Density-matrix bounds for H₂CCHCHPH as the C1–C2 bond stretches, (6e, 6o)

The model geometry is planar Cs, with these bond lengths in Å: C1–C2 1.33; C2–C3 1.43; C3–P 1.68; C1–H1 1.08; C1–H2 1.08; C2–H3 1.08; C3–H4 1.08; P–H5 1.41. Angles: C3–C2–C1 124°, P–C3–C2 127°, H3–C2–C1 120°, H1–C1–C2 122°, H2–C1–C2 121°, H4–C3–C2 116°, H5–P–C3 97°. Dihedrals: P–C3–C2–C1 180°, C3–C2–C1–H1 180°, H5–P–C3–C2 0°. From there C1–C2 is set to r = 1.1, 1.33, 1.6, 1.9, 2.3, 2.7 and 3.3 Å, the pieces moving rigidly. At each point H is the Coulomb Hamiltonian of 6 electrons in the 6 natural orbitals of a ¹A′ CASSCF/6-31G solution, with 16 inner orbitals (15 a′, 1 a″) kept full. This finite model is defined by its integrals in double precision, and its lower bounds say nothing about the continuum.

Orbitals at 1.33 Å (Cs labels; main atomic weights):
1 (a′): σ(C1–C2); C1 2p 38%, C2 2p 37%
2 (a″): π(C–C); C2 2p 45%, C1 2p 32%
3 (a″): π(C3–P); P 3p 49%, C3 2p 29%
4 (a″): π*(C3–P); P 3p 42%, C3 2p 33%
5 (a″): π*(C–C); C2 2p 46%, C1 2p 30%
6 (a′): σ*(C1–C2); C1 2p 27%, C2 2p 26%, C2 2s 23%

E(r) is H's lowest singlet eigenvalue, in millihartree (mEh) from −457.089 hartree. The correlation energy will mean its depth below the restricted Hartree–Fock solution of H that is reached from Φ, the closed-shell determinant of these orbitals with most weight in that state. How do the lower bounds hold up along this path, and do MP2 or coupled cluster fall below them?

Energy bounds are rounded outwards (lower ones down, upper ones up), and MP2, CCSD and CCSD(T) energies towards E. The bounds' gaps, and the percentages that follow, come from the printed numbers.

⟨H⟩ is linear in the one- and two-electron density matrices (the moments), so its minimum under conditions that every state obeys is a lower bound, here certified in interval arithmetic. The minimizing moments are called the optimum. With annihilators a, occupations n = a†a and their total N, ⟨B†B⟩ ≥ 0 for any linear combination B of monomials aa (D), a†a† (Q) or a†a (G). For aaa (T1) or a†aa (T2), the three-electron terms cancel in ⟨B†B + BB†⟩ ≥ 0. The moments are spin-invariant, and obey the sum rules ⟨X(N − 6)⟩ = ⟨XS_z⟩ = 0 for X = 1 or a†a.

Full CI gives the trial state Ψ (¹A′), which is numerically exact, so the gaps below are the lower bounds' own slack.
r | natural occupations | weight of Φ | correlation energy | E ≤
1.1 Å | 1.99 1.96 1.86 0.14 0.04 0.01 | 0.91 | 70.4 | 34.584
1.33 Å | 1.98 1.93 1.85 0.16 0.07 0.02 | 0.88 | 87.1 | −87.581
1.6 Å | 1.97 1.90 1.76 0.24 0.09 0.03 | 0.82 | 114 | −55.678
1.9 Å | 1.92 1.89 1.57 0.43 0.11 0.08 | 0.71 | 153 | 17.759
2.3 Å | 1.88 1.79 1.30 0.70 0.21 0.12 | 0.53 | 213 | 91.499
2.7 Å | 1.87 1.54 1.12 0.88 0.46 0.13 | 0.37 | 239 | 127.453
3.3 Å | 1.87 1.23 1.03 0.97 0.77 0.13 | 0.24 | 255 | 142.439

Lower bounds, with each gap as a share of the correlation energy:
r | DQ | DQG | DQG+T1 | DQG+T1+T2
1.1 Å | −54.9 (127%) | 31.69 (4.1%) | 34.150 (0.62%) | 34.557 (0.038%)
1.33 Å | −234.4 (169%) | −92.70 (5.9%) | −88.398 (0.94%) | −87.683 (0.12%)
1.6 Å | −347 (256%) | −64.25 (7.5%) | −57.413 (1.5%) | −56.011 (0.29%)
1.9 Å | −485 (329%) | 5.50 (8.0%) | 14.82 (1.9%) | 17.041 (0.47%)
2.3 Å | −592 (321%) | 78.79 (6.0%) | 88.08 (1.6%) | 90.574 (0.43%)
2.7 Å | −636 (319%) | 116.95 (4.4%) | 125.01 (1.0%) | 126.851 (0.25%)
3.3 Å | −675 (321%) | 136.15 (2.5%) | 141.143 (0.51%) | 142.216 (0.087%)
mean seconds | 0.08 | 0.1 | 0.3 | 1.0

Next is the DQG optimum, uncertified. An eigenvalue is the least value of a condition's mean square over B with coefficients of norm 1 (– if above −10⁻⁵).
r | DQG gap | largest difference from Ψ's occupations | T1 eigenvalue | T2 eigenvalue | gap closed by T1
1.1 Å | 2.894 | 0.0048 | −0.0056 | −0.0088 | 85%
1.33 Å | 5.119 | 0.014 | −0.0075 | −0.011 | 84%
1.6 Å | 8.572 | 0.022 | −0.0092 | −0.013 | 80%
1.9 Å | 12.259 | 0.011 | −0.014 | −0.022 | 76%
2.3 Å | 12.709 | 0.047 | −0.031 | −0.047 | 73%
2.7 Å | 10.503 | 0.043 | −0.039 | −0.063 | 77%
3.3 Å | 6.289 | 0.053 | −0.045 | −0.077 | 79%

At 1.33 Å, Ψ has the leading weights |222000⟩ 0.884, |220200⟩ 0.056, |211110⟩ 0.024 (digits are occupations of that point's natural orbitals, in order). The DQG optimum violates T1, for example on orbitals 2 [π(C–C)], 3 [π(C3–P)], 4 [π*(C3–P)] and 5 [π*(C–C)]. Take B₁ = a₅↑a₄↓a₂↑ and B₂ = a₄↓a₄↑a₃↑ (braces are anticommutators).
rounded mean of | Ψ | DQG
{B₁†, B₁} = n₂↑n₄↓n₅↑ + (1−n₂↑)(1−n₄↓)(1−n₅↑) = 1 − n₂↑ − n₄↓ − n₅↑ + n₂↑n₄↓ + n₂↑n₅↑ + n₄↓n₅↑ | 0.0189 | 0.0170
{B₂†, B₂} = n₃↑n₄↑n₄↓ + (1−n₃↑)(1−n₄↑)(1−n₄↓) | 0.0075 | 0.0041
{B₁†, B₂} = −[n₄↓ + (1−n₄↓)]a†₂↑a†₅↑a₄↑a₃↑ = −a†₂↑a†₅↑a₄↑a₃↑ | 0.0112 | 0.0109
In the last column the cross term's size exceeds the Cauchy–Schwarz limit √(0.0170×0.0041) = 0.0083. For B = B₁ − 2B₂, ⟨B†B + BB†⟩ = 0.0170 + 4×0.0041 − 4×0.0109 = −0.0102, against 0.0041 in Ψ. Alone, this 2×2 block gives E ≥ −92.57, closing 2.5% of the gap.

That optimum also violates T2, for example on orbitals 2 [π(C–C)], 3 [π(C3–P)] and 5 [π*(C–C)]. Take B₁ = a†₂↓a₅↑a₃↑ and B₂ = a†₃↓a₅↑a₂↑.
rounded mean of | Ψ | DQG
{B₁†, B₁} = (1−n₂↓)n₃↑n₅↑ + n₂↓(1−n₃↑)(1−n₅↑) = n₂↓ − n₂↓n₃↑ − n₂↓n₅↑ + n₃↑n₅↑ | 0.0689 | 0.0757
{B₂†, B₂} = n₂↑(1−n₃↓)n₅↑ + (1−n₂↑)n₃↓(1−n₅↑) | 0.0089 | 0.0035
{B₁†, B₂} = −[n₅↑ + (1−n₅↑)]a†₃↑a†₃↓a₂↓a₂↑ = −a†₃↑a†₃↓a₂↓a₂↑ | −0.0160 | −0.0221
In the last column the cross term's size exceeds the Cauchy–Schwarz limit √(0.0757×0.0035) = 0.0163. For B = B₁ + 3B₂, ⟨B†B + BB†⟩ = 0.0757 + 9×0.0035 − 6×0.0221 = −0.0254, against 0.0530 in Ψ. Alone, this 2×2 block gives E ≥ −92.63, closing 1.4% of the gap.

At 2.3 Å, where the DQG gap is largest in mEh, Ψ has the leading weights |222000⟩ 0.531, |220200⟩ 0.255, |121101⟩ 0.053. The DQG optimum violates T2, for example on orbitals 2 [σ(C1–C2)], 3 [π(C1–C2)], 4 [π*(C1–C2)] and 5 [σ*(C1–C2)]. Take B₁ = a†₃↓a₄↑a₂↑ and B₂ = a†₂↓a₅↑a₂↑.
rounded mean of | Ψ | DQG
{B₁†, B₁} = n₂↑(1−n₃↓)n₄↑ + (1−n₂↑)n₃↓(1−n₄↑) = n₃↓ − n₂↑n₃↓ + n₂↑n₄↑ − n₃↓n₄↑ | 0.327 | 0.319
{B₂†, B₂} = n₂↑(1−n₂↓)n₅↑ + (1−n₂↑)n₂↓(1−n₅↑) | 0.038 | 0.015
{B₁†, B₂} = −[n₂↑ + (1−n₂↑)]a†₂↓a†₄↑a₅↑a₃↓ = −a†₂↓a†₄↑a₅↑a₃↓ | 0.097 | 0.098
In the last column the cross term's size exceeds the Cauchy–Schwarz limit √(0.319×0.015) = 0.069. For B = B₁ − 3B₂, ⟨B†B + BB†⟩ = 0.319 + 9×0.015 − 6×0.098 = −0.134, against 0.087 in Ψ. Alone, this 2×2 block gives E ≥ 79.67, closing 6.9% of the gap.

That optimum also violates T1, for example on orbitals 1 [π(C2–C3, C3–P)], 4 [π*(C1–C2)] and 6 [π*(C2–C3, C3–P)]. For B = a₆↑a₄↑a₁↑, {B†, B} = n₁↑n₄↑n₆↑ + (1−n₁↑)(1−n₄↑)(1−n₆↑) = 1 − n₁↑ − n₄↑ − n₆↑ + n₁↑n₄↑ + n₁↑n₆↑ + n₄↑n₆↑ has the mean 0.002 in Ψ, but −0.007 in that optimum. Alone, this inequality gives E ≥ 79.02, closing 1.8% of the gap.

At 3.3 Å, Ψ has the leading weights |222000⟩ 0.237, |220200⟩ 0.214, |211110⟩ 0.201. The DQG optimum violates T2, for example on orbitals 2 [σ(C1–C2)], 3 [π(C1–C2)], 4 [π*(C1–C2)] and 5 [σ*(C1–C2)]. Take B₁ = a†₃↓a₄↑a₂↑ and B₂ = a†₂↓a₅↑a₂↑.
rounded mean of | Ψ | DQG
{B₁†, B₁} = n₂↑(1−n₃↓)n₄↑ + (1−n₂↑)n₃↓(1−n₄↑) = n₃↓ − n₂↑n₃↓ + n₂↑n₄↑ − n₃↓n₄↑ | 0.379 | 0.442
{B₂†, B₂} = n₂↑(1−n₂↓)n₅↑ + (1−n₂↑)n₂↓(1−n₅↑) | 0.152 | 0.035
{B₁†, B₂} = −[n₂↑ + (1−n₂↑)]a†₂↓a†₄↑a₅↑a₃↓ = −a†₂↓a†₄↑a₅↑a₃↓ | −0.229 | −0.185
In the last column the cross term's size exceeds the Cauchy–Schwarz limit √(0.442×0.035) = 0.124. For B = B₁ + 2B₂, ⟨B†B + BB†⟩ = 0.442 + 4×0.035 − 4×0.185 = −0.158, against 0.071 in Ψ. Alone, this 2×2 block, the better of two tried, gives E ≥ 136.64, closing 7.8% of the gap.

MP2, CCSD (iterated from the CISD amplitudes) and CCSD(T) are floating-point values for the same H, on the restricted Hartree–Fock solution that Φ relaxes to. A value below a lower bound is marked with the first rung that shows it. A – means that the method was not run, the reference being too poor, or did not converge. A ? means that the printed bounds do not decide. Unmarked values lie above E.
r | HOMO–LUMO gap (hartree) | MP2 | CCSD | CCSD(T)
1.1 Å | 0.43 | 59.7 | 34.80 | 34.642
1.33 Å | 0.39 | −57.4 | −87.25 | −87.502
1.6 Å | 0.33 | −17.4 | −55.32 | −55.669
1.9 Å | 0.27 | 66.8 | 17.682 ? | 17.02 < DQG+T1+T2
2.3 Å | 0.21 | 188.0 | 89.2 < DQG+T1+T2 | 50.6 < DQG
2.7 Å | 0.23 | 338.7 | – | –
3.3 Å | 0.22 | 376.5 | – | –
CCSD(T) is below this H's exact energy at 1.9 Å and 2.3 Å, at 2.3 Å by at least 90.574 − 50.6 = 39.974 mEh (19% of the correlation energy). CCSD is below this H's exact energy at 2.3 Å, by at least 90.574 − 89.2 = 1.374 mEh (0.65% of the correlation energy).

One point's lower bound and another's upper bound enclose E(3.3 Å) − E(1.33 Å), which the trial energies put at 230.02.
conditions | at least | at most | width over that
DQG | 136.15 − (−87.581) = 223.731 | 142.439 − (−92.70) = 235.139 | 5.0%
DQG+T1 | 141.143 − (−87.581) = 228.724 | 142.439 − (−88.398) = 230.837 | 0.92%
DQG+T1+T2 | 142.216 − (−87.581) = 229.797 | 142.439 − (−87.683) = 230.122 | 0.14%
DQG proves that 1.33 Å is the lowest of these points in this orbital space, whereas DQ cannot rule out 1.6 Å, 1.9 Å, 2.3 Å, 2.7 Å or 3.3 Å.